Zero-point energy of ¹⁰⁷Ag¹⁶O⁺ from local energies

The ³Π state of ¹⁰⁷Ag¹⁶O⁺, not rotating and with electron spin ignored, is modelled in cm⁻¹ on the whole line by

H = −13.19 d²/dx² + V, V = 1151y² + 100y³ + 20y⁴, y = 1 − e⁻ˣ < 1.

Here x = 3.3(r − 2.11) for a bond length r in Å, and the reduced mass 13.913 u gives the kinetic coefficient K = 13.19. V was fitted to B3LYP/def2-TZVPP energies from 1.96 to 2.42 Å (rms error 0.4 cm⁻¹ about its unrounded minimum) and made to keep a single well outside that range; the rounded numbers define H.

Enclose the lowest eigenvalue E₀, and test the spectroscopic formulas for ¹⁰⁷Ag¹⁶O⁺ against it. All claims are about this model, not about experiment.

Bounds, including any figure marked "at least", are rounded outwards (lower ones down, upper ones up). Slacks and percentages come from the printed numbers.

Expanding, V = 1151(x² − 0.9131x³ + 0.4704x⁴ + …). Perturbation theory then gives levels Y₀₀ + ωₑ(v + ½) − ωₑxₑ(v + ½)², with ωₑ = 2√(13.19·1151) = 246.42800, ωₑxₑ = 11.31395 and Dunham's constant Y₀₀ = −0.07908.

A Morse curve D(y − η)² has levels (2v + 1)√(KD)(1 − η) − K(v + ½)². With D = 1033 and η = −0.0085, V minus that curve is about −0.07463 − 17.56y + 118y² + 100y³ + 20y⁴, which is at least −0.7 (lowest at y = 0.068). So

E₀ ≥ √(13.19·1033)·1.0085 − 13.19/4 − 0.7 ≥ 113.7.

For A = d/dx + W(y), H = K A†A + U with U = V − KW² + K(1 − y)dW/dy, so E₀ ≥ min U. A linear W repeats the Morse comparison. A term wy² in W would cancel the 100y³ at w ≈ 0.406, and keeps U bounded below for |w| < √(20/13.19) = 1.23. Take

W = −0.4565 + 9.326y + 0.405y²,
U ≈ 120.261 − 0.01796y − 1.997y² + 0.3619y³ + 17.84y⁴.

U has minima 120.205 at y = −0.242 and 120.206 at y = 0.231, so E₀ ≥ 120.20. That removes 98% of the Morse bound's slack. It is still 0.11 under the best upper bound below, 120.305003. In an uncertified grid solution the discarded K⟨A†A⟩ accounts for 0.00030 cm⁻¹, and the rest is the mean of U above the bound.

From above, take φ = exp(−8.9x − 9.34e⁻ˣ). Integrating by parts, 18.68⟨yⁿ⁺¹⟩ = (0.88 − n)⟨yⁿ⟩ + n⟨yⁿ⁻¹⟩, so ⟨y⟩ = 0.04711, ⟨y²⟩ = 0.0532306, ⟨y³⟩ = 0.001852 and ⟨y⁴⟩ = 0.008339. The kinetic energy is 13.19·8.9/2, and

E₀ ≤ ⟨H⟩ ≈ 58.6955 + 61.2684 + 0.1852 + 0.1668, at most 120.316.

The local energy Hφ/φ ≈ 120.64 − 14.78y + 0.3624y² + 100y³ + 20y⁴ has variance σ² = 8.4532. Also V ≥ 1046(y + 0.024)² − 5.7, which puts E₁ above 325.4. Temple's inequality, E₀ ≥ ⟨H⟩ − σ²/(E₁ − ⟨H⟩), then lowers ⟨H⟩ by 8.4532/(325.4 − 120.316) ≈ 0.0412, to E₀ ≥ 120.274.

Now multiply φ by a polynomial F(y). Any positive ψ gives Barta's bound E₀ ≥ min Hψ/ψ, which is the factorization with W = −ψ′/ψ; a linear program chooses F for it. Temple's bound uses the F of lowest energy (Ritz's). Each slack is the distance below 120.305003, relative to the anharmonic shift |E₀ − ωₑ/2| = 2.91.

degree ≤ | Barta | slack | Temple | slack | Ritz (upper) | time
0 | −1137.4 | 43200% | 120.274 | 1.1% | 120.316 | 200 ms
2 | 117.2 | 107% | 120.283 | 0.76% | 120.3148 | 400 ms
4 | 119.73 | 20% | 120.3032 | 0.062% | 120.30536 | 500 ms
6 | 120.228 | 2.6% | 120.304907 | 0.0033% | 120.305015 | 700 ms
8 | 120.293 | 0.41% | 120.304994 | 0.00031% | 120.305003 | 1.0 s

Barta's certificate for degree ≤ 6 is F = 1 + 0.01748y + 0.01626y² − 0.1244y³ − 0.112y⁴ − 0.065y⁵. Its local energy dips to 120.2293 at y = −0.548, 120.2281 at y = −0.079 and 120.2291 at y = 0.291, while φ has an rms width of 0.23 in y. Sturm's theorem shows that neither F nor (H − 120.228)(Fφ)/φ has a root with y ≤ 1.

Barta's bound passes Temple's for φ alone at degree 8. For ¹⁰⁷Ag¹⁶O⁺ the best enclosure is 120.304994 ≤ E₀ ≤ 120.305003 cm⁻¹. Hence ωₑ/2 = 123.21 is too high by at least 2.9, ωₑ/2 − ωₑxₑ/4 = 120.3855 is too high by at least 0.080 and ωₑ/2 − ωₑxₑ/4 + Y₀₀ = 120.30643 is too high by at least 0.0014.

Gaps and ratios use the printed bounds unless stated. Intermediate decimals and uncertified values are each rounded from full precision, but the tested formulas use the printed constants. The final lower bound is the table's at degree 8, and the worked certificates are lower rungs.